Is the CCSD density matrix that of any state? Fluoroborane (H₂BF) with B–F at 2.6 Å, (8e, 8o)

The model geometry is planar C2v, with these bond lengths in Å: B–F 1.32; each B–H 1.21. Angle: H1–B–H2 124°. From there B–F is set to 2.6 Å, the pieces moving rigidly. H is the Coulomb Hamiltonian of 8 electrons in the 8 natural orbitals of a ¹A₁ CASSCF/def2-SVP solution, with 4 inner orbitals (3 a₁, 1 b₂) kept full. This finite model is defined by its integrals in double precision, and its lower bounds say nothing about the continuum.

Orbitals (C2v labels; main atomic weights; outer means beyond the valence shells):
1 (a₁): F 2s
2 (b₁): F 2pπ
3 (b₂): F 2p
4 (a₁): σ(B–F); F 2p 73%, B 2p 21%
5 (a₁): σ*(B–F); B 2p 50%, F 2p 25%, non-valence 10%
6 (b₂), 7 (b₁): outer F p
8 (a₁): outer F s

The determinant Φ with occupations |22220000⟩ lies at −124.9614 hartree. E is H's lowest singlet eigenvalue, in millihartree (mEh) from there, and −E will be called the correlation energy. Which positivity conditions do the CCSD moments break, and does that take the CCSD energy below E?

Energy bounds are rounded outwards (lower ones down, upper ones up), and the Hartree–Fock, MP2, CCSD and CCSD(T) energies towards E. The bounds' gaps, and the percentages that follow, come from the printed numbers.

⟨H⟩ is linear in the one- and two-electron density matrices (the moments), so its minimum under conditions that every state obeys is a lower bound, here certified in interval arithmetic. The minimizing moments are called the optimum. With annihilators a, occupations n = a†a and their total N, ⟨B†B⟩ ≥ 0 for any linear combination B of monomials aa (D), a†a† (Q) or a†a (G). For aaa (T1) or a†aa (T2), the three-electron terms cancel in ⟨B†B + BB†⟩ ≥ 0. The moments are spin-invariant, and obey the sum rules ⟨X(N − 8)⟩ = ⟨XS_z⟩ = 0 for X = 1 or a†a.

Full CI (492 ¹A₁ functions) gives a state Ψ with the leading weights |22220000⟩ 0.914, |22202000⟩ 0.059, |22111100⟩ 0.0045, |21211010⟩ 0.0043, |21120110⟩ 0.0037, |12211001⟩ 0.0023. Ψ proves E ≤ −164.226 and is numerically exact, so a lower bound's gap to that is its own slack. MP2, CCSD (iterated from the CISD amplitudes) and CCSD(T) are floating-point values for the same H, on the restricted Hartree–Fock solution that Φ relaxes to. Its HOMO–LUMO gap is 0.58 hartree. In mEh from Φ, it lies at −2.660, MP2 at −164.553, CCSD at −161.823 and CCSD(T) at −163.306.

The CCSD moments are symmetrized matrix elements between its left (Λ) and right states. They obey the sum rules and give its energy, but since the two states differ, squares need not be positive. Like the optima, they are uncertified. In this selection, n with no arrow counts both spins, and S is an orbital's spin.
rounded mean of | Ψ | CCSD | DQG+T1+T2 | DQG
n₁ | 1.991 | 1.991 | 1.991 | 1.987
n₂ | 1.983 | 1.983 | 1.982 | 1.979
n₃ | 1.982 | 1.983 | 1.982 | 1.978
n₄ | 1.867 | 1.872 | 1.867 | 1.863
n₅ | 0.133 | 0.129 | 0.133 | 0.143
n₆, n₇ | 0.017 | 0.016 | 0.017 | 0.019
n₈ | 0.010 | 0.010 | 0.010 | 0.012
a†₅↑a†₅↓a₄↓a₄↑ | −0.236 | −0.234 | −0.236 | −0.237
a†₆↑a†₆↓a₃↓a₃↑ | −0.051 | −0.050 | −0.051 | −0.049
a†₇↑a†₇↓a₂↓a₂↑ | −0.050 | −0.050 | −0.051 | −0.048
S₃·S₆ | −0.007 | −0.007 | −0.007 | −0.008
S₂·S₇ | −0.007 | −0.007 | −0.007 | −0.008

An eigenvalue is the least value of a condition's mean square over B with coefficients of norm 1. For the CCSD moments:
condition | eigenvalue | its operator B
D | −0.00016 | 0.77 a₅↓a₅↑ − 0.37 a₆↓a₆↑ − 0.36 a₇↓a₇↑ − 0.26 a₈↓a₈↑ + 0.19 a₄↓a₄↑ + …
Q | −0.00019 | 0.90 a†₄↑a†₄↓ − 0.23 a†₃↑a†₃↓ − 0.22 a†₂↑a†₂↓ + 0.22 a†₅↑a†₅↓ − 0.12 a†₁↑a†₁↓ + …
G | −0.00028 | 0.37 a†₃↑a₆↑ + 0.37 a†₃↓a₆↓ + 0.37 a†₂↑a₇↑ + 0.37 a†₂↓a₇↓ + 0.33 a†₄↑a₅↑ + …
T1 | above −10⁻⁵ | –
T2 | −0.00066 | 0.53 n₅↓a₄↑ + 0.44 n₅↑a₄↑ − 0.33 n₄↓a₄↑ − 0.33 a†₄↓a₅↓a₅↑ + 0.19 n₆↓a₄↑ + …

CCSD violates D, for example on orbitals 3 [F 2p], 4 [σ(B–F)], 5 [σ*(B–F)] and 6 [outer F p]. Take B₁ = a₄↑a₃↑ and B₂ = a₆↑a₅↑.
rounded mean of | Ψ | CCSD
B₁†B₁ = n₃↑n₄↑ | 0.92624 | 0.92805
B₂†B₂ = n₅↑n₆↑ | 0.00145 | 0.00062
B₁†B₂ = a†₃↑a†₄↑a₆↑a₅↑ | −0.02665 | −0.02498
In the last column the cross term's size exceeds the Cauchy–Schwarz limit √(0.92805×0.00062) = 0.02399. For B = B₁ + 32B₂, ⟨B†B⟩ = 0.92805 + 1024×0.00062 − 64×0.02498 = −0.03579, against 0.70544 in Ψ.

CCSD violates Q, for example on orbitals 4 [σ(B–F)] and 5 [σ*(B–F)]. Take B₁ = a†₅↑a†₅↓ and B₂ = a†₄↑a†₄↓.
rounded mean of | Ψ | CCSD
B₁†B₁ = (1−n₅↑)(1−n₅↓) = 1 − n₅↑ − n₅↓ + n₅↑n₅↓ | 0.92760 | 0.92998
B₂†B₂ = (1−n₄↑)(1−n₄↓) = 1 − n₄↑ − n₄↓ + n₄↑n₄↓ | 0.06057 | 0.05859
B₁†B₂ = a₅↓a₅↑a†₄↑a†₄↓ = a†₄↑a†₄↓a₅↓a₅↑ | −0.23598 | −0.23357
In the last column the cross term's size exceeds the Cauchy–Schwarz limit √(0.92998×0.05859) = 0.23343. For B = B₁ + 4B₂, ⟨B†B⟩ = 0.92998 + 16×0.05859 − 8×0.23357 = −0.00114, against 0.00888 in Ψ.

CCSD violates G, for example on orbitals 3 [F 2p], 4 [σ(B–F)], 5 [σ*(B–F)] and 6 [outer F p]. Take B₁ = a†₅↑a₃↓ and B₂ = a†₄↑a₆↓.
rounded mean of | Ψ | CCSD
B₁†B₁ = n₃↓(1−n₅↑) = n₃↓ − n₃↓n₅↑ | 0.92686 | 0.92866
B₂†B₂ = (1−n₄↑)n₆↓ = n₆↓ − n₄↑n₆↓ | 0.00225 | 0.00142
B₁†B₂ = a†₃↓a₅↑a†₄↑a₆↓ = a†₃↓a†₄↑a₆↓a₅↑ | −0.03850 | −0.03701
In the last column the cross term's size exceeds the Cauchy–Schwarz limit √(0.92866×0.00142) = 0.03631. For B = B₁ + 23B₂, ⟨B†B⟩ = 0.92866 + 529×0.00142 − 46×0.03701 = −0.02262, against 0.34611 in Ψ.

The lower bounds L are:
conditions | L | gap over −E | seconds
DQ | −1033.588 | 529% | 0.05
DQG | −175.150 | 6.7% | 0.1
DQG+T1 | −169.154 | 3.0% | 0.2
DQG+T1+T2 | −164.595 | 0.22% | 1.5
Each comes with an identity ⟨H⟩ − L = a sum of squares, which holds for any moments that obey the sum rules. Split by condition, the certificates found give, in mEh:
certificate | moments | D | Q | G | T1 | T2 | rounding | ⟨H⟩ − L
DQ | Ψ | 430.717 | 438.644 | – | – | – | 0.001 | 869.362
DQ | CCSD | 431.325 | 440.439 | – | – | – | 0.001 | 871.765
DQG | Ψ | 1.665 | 1.300 | 7.958 | – | – | 0.001 | 10.924
DQG | CCSD | 1.653 | 1.432 | 10.243 | – | – | −0.001 | 13.327
DQG+T1 | Ψ | 0.203 | 0.438 | 2.308 | 1.978 | – | 0.001 | 4.928
DQG+T1 | CCSD | 0.041 | 0.534 | 4.860 | 1.897 | – | −0.001 | 7.331
DQG+T1+T2 | Ψ | 0.000 | 0.003 | 0.115 | 0.002 | 0.249 | 0.000 | 0.369
DQG+T1+T2 | CCSD | 0.000 | 0.008 | 1.009 | 0.002 | 1.754 | −0.001 | 2.772

CCSD is at least 2.403 mEh above E (about 1.5% of −E), although no state has its moments. CCSD(T) is at least 0.920 mEh above E (about 0.56% of −E). MP2 lies within the last pair of printed bounds, which do not say on which side of E it is.